Two unequal rooms joined by three doors

The hard box 0 < x < 19, 0 < y < 10 has a thin hard wall at x = 13, open for 0 < y < 1, 3 < y < 4 and 8 < y < 10. Bound the lowest levels of the continuum −∇².

Bounds, including those on the lowest level's shift, are rounded outwards (lower ones down, upper ones up). Gaps, percentages and the shift come from the printed numbers.

Without the wall, the first levels are 461π²/36100 = 0.1260 and 761π²/36100 = 0.2081. With the doors shut, the first is 269π²/16900 = 0.15709607. At energy E, the mode sin qy with q = mπ/10 has κ = √(q² − E), and with unit value at the wall and zero at both ends, its slope drops there by D = κ(coth 13κ + coth 6κ).

Weinstein's method lowers the levels by relaxing ψ = 0 on the wall to the single condition ∫gψ dy = 0. Take g = 2 on (1, 1.25), 3 on (1.25, 2.75), 11 on (2.75, 3), 12 on (4, 4.25), 5 on (4.25, 7.75) and 6 on (7.75, 8), so that G = ∫g sin qy dy = [2 cos(q) + cos(5q/4) + 8 cos(11q/4) − 11 cos(3q) + 12 cos(4q) − 7 cos(17q/4) + cos(31q/4) − 6 cos(8q)]/q. At E = 0.156:

m | κ | D | G | G²/D ≤
1 | 0.2393824i | −8.047 | 24.585 | −75.11
2 | 0.48866 | 0.9801 | −1.108 | 1.26
3 | 0.855724 | 1.712 | −1.374 | 1.11
4 | 1.193 | 2.386 | 4.302 | 7.76
5 | 1.5203 | 3.041 | −1.902 | 1.19
6 | 1.843 | 3.686 | 1.385 | 0.53
7 | 2.1634 | 4.327 | −4.365 | 4.41
8 | 2.482 | 4.964 | −3.237 | 2.12
9 | 2.7997 | 5.599 | 2.074 | 0.77
10 | 3.1167 | 6.233 | 1.398 | 0.32

The later terms add at most 15.62, for a total of at most −40.02. A negative total means that the constraint removes the one level below E, so λ₁ ≥ 0.156. From above, let ψ solve −∇²ψ = Eψ in each room. Across the doors it is piecewise linear, with 0 at the ends and 1 at 0.5, 6 at 3.5, 4 at 8.5 and 3 at 9. Its transform is F = [4 sin(q/2) − 2 sin(q) − 12 sin(3q) + 24 sin(7q/2) − 12 sin(4q) − 8 sin(8q) + 10 sin(17q/2) + sin(9q)]/q². At E = 0.157:

m | κ | D | F | F²D ≤
1 | 0.24146212i | −93.38 | 4.231 | −1671
2 | 0.48763 | 0.9781 | −0.149 | 1
3 | 0.8551 | 1.710 | 3.227 | 18
4 | 1.1925 | 2.385 | −6.123 | 90
5 | 1.520 | 3.040 | 1.592 | 8
6 | 1.843 | 3.686 | −1.225 | 6
7 | 2.163 | 4.326 | 4.496 | 88
8 | 2.482 | 4.964 | 1.592 | 13
9 | 2.7995 | 5.599 | −1.221 | 9
10 | 3.1165 | 6.233 | −1.013 | 7

The later terms add at most 249, for a total of at most −1182. This has the sign of ∫|∇ψ|² − Eψ², so λ₁ ≤ 0.157. With several functions of each kind the sums become matrices, whose negative eigenvalues count the levels. The first row below starts afresh, with a constant g on each piece of wall and a single hat function in each door, and later rows subdivide these, most finely near the wall's tips.

functions g, ψ | λ₁ | λ₂ | λ₃ | λ₄ | λ₁'s gap/shift | time
2, 3 | 0.15631 to 0.15680 | 0.3282 to 0.3310 | 0.3650 to 0.3699 | 0.4481 to 0.4527 | 112% | 0.1 s
12, 8 | 0.156617 to 0.156708 | 0.3301 to 0.3306 | 0.3681 to 0.3690 | 0.4522 to 0.4525 | 21% | 0.2 s
22, 18 | 0.156647 to 0.156671 | 0.3302 to 0.3304 | 0.3684 to 0.3687 | 0.4523 to 0.4524 | 5.5% | 0.4 s
42, 42 | 0.1566575 to 0.1566597 | 0.3303 to 0.3304 | 0.3684 to 0.3686 | 0.4523 to 0.4524 | 0.50% | 0.7 s

The shift of λ₁ from the shut room is 0.0004363 to 0.0004386, and the table divides by the first. That is 1.4% of what removing the wall would give, with 40% of it open.